A lower bound worked in full for ClBS with S–B–Cl at 120°, (4e, 3o)

The model geometry is linear, with these bond lengths in Å: B–S 1.61; B–Cl 1.69. From there the angle S–B–Cl is set to 120°. H is the Coulomb Hamiltonian of 4 electrons in the 3 natural orbitals of a ¹A′ CASSCF/cc-pVDZ solution, with 17 inner orbitals (15 a′, 2 a″) kept full.

Orbitals (Cs labels; main atomic weights):
1 (a″): Cl 3pπ
2 (a″): π(B–S); S 3p 73%, B 2p 25%
3 (a″): π*(B–S); B 2p 62%, S 3p 25%

With E_pq = Σ_σ a†_pσ a_qσ, and leaving out the constant energy of the nuclei and inner orbitals, H = Σ h_pq E_pq + ½ Σ (pq|rs)(E_pq E_rs − δ_qr E_ps). The integrals below, rounded to whole millihartrees (mEh), define this finite model, whose lower bounds say nothing about the continuum. Those not related to them by permutation symmetry are zero.
h₁₁ = −1435, h₂₂ = −1230, h₃₃ = −957, h₁₂ = −41, h₁₃ = −1, h₂₃ = −33
(11|11) = 511, (22|22) = 417, (33|33) = 400, (11|22) = 207, (11|33) = 251, (22|33) = 378
(12|12) = 4, (13|13) = 21, (23|23) = 93
(11|12) = −9, (11|13) = −48, (11|23) = 45, (12|13) = 8, (12|22) = 6, (12|23) = 12, (12|33) = 12, (13|22) = 30, (13|23) = 4, (13|33) = 33, (22|23) = −42, (23|33) = 6

Enclose its lowest singlet energy E by a trial state and a certificate short enough to check.

Energy bounds are rounded outwards (lower ones down, upper ones up), and floors on eigenvalues are rounded down. Gaps come from the printed energies.

The determinant Φ with occupations |220⟩ has E₀ = 2h₁₁ + 2h₂₂ + (11|11) + (22|22) + 4(11|22) − 2(12|12) = −3582. These orthogonal functions have its spin:
E₃₂²Φ/2, with coupling to Φ (23|23) = 93, lies −2h₂₂ + 2h₃₃ − (22|22) + (33|33) − 4(11|22) + 4(11|33) + 2(12|12) − 2(13|13) = 671 above it
E₃₁²Φ/2, with coupling to Φ (13|13) = 21, lies −2h₁₁ + 2h₃₃ − (11|11) + (33|33) − 4(11|22) + 4(22|33) + 2(12|12) − 2(23|23) = 1351 above it
On Φ and these, H − E₀ has the lower triangle [0; 93, 671; 21, 4, 1351]. The coefficients 1, −0.14, −0.01 give E ≤ −3582 − 13.1621/1.0197 ≤ −3594.90. Full CI, which is numerically exact, gives E ≤ −3594.954, so the correlation energy E₀ − E is 12.954 mEh.

On 4 electrons, H is a sum over pairs of K = (h + h′)/3 + v, where h and h′ act on the pair's two electrons and v is their repulsion. A singlet has on average 3 singlet and 3 triplet pairs. Each costs at least K's lowest eigenvalue for its spin (the D condition). The normalized pair 11 has 2×(−1435)/3 + 511 = −445.7, and 12 has (−1435 − 1230)/3 + 207 ± 4. Here are K's blocks, as rounded lower triangles, each with a floor on its eigenvalues that was proved by exact elimination.
Singlet 11, 12, 13, 22, 23, 33: [−445.7; −32.1, −677.3; −68.4, 42.0, −525.3; 4.0, −10.8, 17.0, −403.0; 11.3, 41.7, 2.3, −75.0, −258.0; 21.0, 5.7, 46.2, 93.0, −7.1, −238.0] ≥ −693.1
Triplet 12, 13, 23: [−685.3; 26.0, −567.3; −17.7, −5.7, −444.0] ≥ −691.9
So E ≥ −3×693.1 − 3×691.9 = −4155.0, a gap of 4323% of the correlation energy.

Holes give the Q condition. The full shell has the Fock elements F₁₁ = −1435 + 511 + 2×207 − 4 + 2×251 − 21 = −33, F₂₂ = −1230 + 417 + 2×207 − 4 + 2×378 − 93 = 260, F₃₃ = −957 + 400 + 2×251 − 21 + 2×378 − 93 = 587, F₁₂ = −24, F₁₃ = 32 and F₂₃ = 13, and the energy tr(h + F) = −2808. Its 2 holes have −F for h and the same repulsion, and form one singlet pair.
Singlet 11, 12, 13, 22, 23, 33: [577.00; 21.21, −16.00; −113.14, 40.00, −282.00; 4.00, 42.43, 16.97, −103.00; 11.31, 10.00, 40.00, −77.78, −376.00; 21.00, 5.66, 1.41, 93.00, −9.90, −774.00] ≥ −786.96
So E ≥ −2808 − 786.96 = −3594.96, which is exact but for rounding, since any state of one pair is allowed.